Ground-state bootstrap of a chain of quartic oscillators

On the whole of ℝ⁴, with ħ = 1, H = ½(p_x² + p_y² + p_z² + p_w²) + V and
  V = 0.5(x² + y² + z² + w²) + 0.25(x⁴ + y⁴ + z⁴ + w⁴) + 0.5[(x² − y²)² + (y² − z²)² + (z² − w²)²].
Bound the ground energy E₀ on both sides.

Bounds, including derived ones, are rounded outwards (lower ones down, upper ones up). Widths and growth factors come from the printed numbers, and keep two significant digits.

Expanded, V = 0.75x⁴ − x²y² + 1.25y⁴ − y²z² + 1.25z⁴ − z²w² + 0.75w⁴ + 0.5x² + 0.5y² + 0.5z² + 0.5w². The ground state is invariant under w → −w, z → −z, y → −y, x → −x and (x, y, z, w) → (w, z, y, x). The partial derivatives of V are
  V_x = 3x³ − 2xy² + x
  V_y = −2x²y + 5y³ − 2yz² + y
  V_z = −2y²z + 5z³ − 2zw² + z
  V_w = −2z²w + 3w³ + w
Stationarity, ⟨[H, O]⟩ = 0, gives
  O = xp_x: ⟨p_x²⟩ = 3⟨x⁴⟩ − 2⟨x²y²⟩ + ⟨x²⟩
  O = yp_y: ⟨p_y²⟩ = −2⟨x²y²⟩ + 5⟨y⁴⟩ − 2⟨y²z²⟩ + ⟨y²⟩
So E₀ = ⟨ε⟩, with ε = 2.25x⁴ − 3x²y² + 3.75y⁴ − 3y²z² + 3.75z⁴ − 3z²w² + 2.25w⁴ + x² + y² + z² + w².

Every state has ⟨O†O⟩ ≥ 0, and the ground state also has ⟨O†[H, O]⟩ ≥ 0, as O cannot lower its energy. For O = ∂_x + W, with a polynomial W, these are ⟨P⟩ ≥ 0 and ⟨N⟩ ≥ 0, where
  P = xV_x + W² − W_x, N = ½V_xx − 2WV_x + 0.5|∇W|², and likewise in the other variables.

From below:
  O = ∂_x + 1.2x: P₁ = 3x⁴ − 2x²y² + 2.44x² − 1.2
  O = ∂_y + 1.2y: P₂ = −2x²y² + 5y⁴ − 2y²z² + 2.44y² − 1.2
  O = ∂_z + 1.2z: P₃ = −2y²z² + 5z⁴ − 2z²w² + 2.44z² − 1.2
  O = ∂_w + 1.2w: P₄ = −2z²w² + 3w⁴ + 2.44w² − 1.2
  ε − 0.5P₁ − 0.5P₂ − 0.5P₃ − 0.5P₄ = 0.75x⁴ − x²y² + 1.25y⁴ − y²z² + 1.25z⁴ − z²w² + 0.75w⁴ − 0.22x² − 0.22y² − 0.22z² − 0.22w² + 2.4
This equals 2.18 + vᵀGv, where the positive pivots of G's Gaussian elimination show that it is a sum of squares:
  v = (w², z², y², x², 1), G = [0.75, −0.5, 0, 0, −0.11; −0.5, 1.25, −0.5, 0, −0.11; 0, −0.5, 1.25, −0.5, −0.11; 0, 0, −0.5, 0.75, −0.11; −0.11, −0.11, −0.11, −0.11, 0.22], pivots ≈ 0.75, 0.92, 0.98, 0.49, 0.026
Hence E₀ ≥ 2.18.

From above:
  O = ∂_x + 2.5x: N₅ = −15x⁴ + 10x²y² − 0.5x² − y² + 3.625
  O = ∂_y + 3.2y: N₆ = 12.8x²y² − 32y⁴ + 12.8y²z² − x² + 1.1y² − z² + 5.62
  O = ∂_z + 3.2z: N₇ = 12.8y²z² − 32z⁴ + 12.8z²w² − y² + 1.1z² − w² + 5.62
  O = ∂_w + 2.5w: N₈ = 10z²w² − 15w⁴ − z² − 0.5w² + 3.625
  −ε − 0.3N₅ − 0.2N₆ − 0.2N₇ − 0.3N₈ = 2.25x⁴ − 2.56x²y² + 2.65y⁴ − 2.12y²z² + 2.65z⁴ − 2.56z²w² + 2.25w⁴ − 0.65x² − 0.72y² − 0.72z² − 0.65w² − 4.423
This equals −5.3 + vᵀGv:
  v = (w², z², y², x², 1), G = [2.25, −1.28, 0, 0, −0.325; −1.28, 2.65, −1.06, 0, −0.36; 0, −1.06, 2.65, −1.28, −0.36; 0, 0, −1.28, 2.25, −0.325; −0.325, −0.36, −0.36, −0.325, 0.877], pivots ≈ 2.3, 1.9, 2.1, 1.5, 0.094
Hence E₀ ≤ 5.3.

Give weight 1 to x, y, z and w and weight 2 to each momentum. Both conditions, for all O up to a total weight, and stationarity, for products of two such O, form a semidefinite program in the moments. Its least and greatest ⟨H⟩ bound E₀, and its duals are checked exactly. The width between the bounds is relative to the zero-point energy, E₀ − min V ≈ 2.98.

constraints | free moments | lower | upper | width | seconds
⟨V⟩ with position moments only | 8 | 0 | none | — | 0.05
weight 2, without ⟨O†[H, O]⟩ ≥ 0 | 8 | 2.20 | none | — | 0.1
weight 2 (19 operators) | 8 | 2.20 | 5.05 | 0.96 | 0.1
weight 3 (55 operators) | 22 | 2.9755 | 3.076 | 0.034 | 0.4
weight 4 (140 operators) | 51 | 2.98393 | 2.9861 | 7.3×10⁻⁴ | 1
weight 5 (316 operators) | 109 | 2.9840659 | 2.9840756 | 3.3×10⁻⁶ | 7
weight 6 (660 operators) | 216 | 2.98406746 | 2.98406752 | 2.0×10⁻⁸ | 57

Trial states give E₀ ≤ 2.9911 (Hartree product) and E₀ ≤ 2.98406756 (15 oscillator states a variable). The bootstrap's upper bound passes the first at weight 4.

With constraints left out at weight 4, each bound's distance from the opposite end of the best interval, [2.98406746, 2.98406752], grows by the factor in brackets:

restriction | lower | upper
no product of two momenta | 2.98345 (×4.5) | 2.9867 (×1.3)
no O above weight 2 mixes three variables | 2.98392 (×1.1) | 2.9863 (×1.1)
⟨O†O⟩ only without momenta | 2.35 (×4600) | 3.21 (×110)
⟨O†[H, O]⟩ ≥ 0 only to weight 3, stationarity kept | 2.9755 (×62) | 3.076 (×45)
no O of weight 4 acts on y or z | 2.9779 (×45) | 3.049 (×32)

The same constraints bound other means. The further columns are uncertified.

mean of | certified at weight 4 | a loose optimum at weight 2, without ⟨O†[H, O]⟩ ≥ 0 | Hartree product state
x² | [0.29761, 0.29842] | 0.42 | 0.30
y² | [0.2716, 0.2729] | 0.42 | 0.27
x²y² | [0.08615, 0.08696] | 0.18 | 0.080
y²w² | [0.08101, 0.08202] | 0.18 | 0.080
x⁴ | [0.24324, 0.24372] | 0.18 | 0.24
p_x² | [0.85494, 0.85575] | 0.60 | 0.86

The covariance of x² and y² is in [0.0047, 0.0062], so they are correlated. O = x − 0.07x³ + 0.05xy² has zero mean, ⟨O[H, O]⟩ ≤ 0.4563 and ⟨O²⟩ ≥ 0.2732, so E₁ − E₀ ≤ 1.671 (diagonalization gives 1.664). The variance of y is at least 0.271, so the dipole sum rule makes its polarizability at least 4 × 0.271² ≥ 0.293.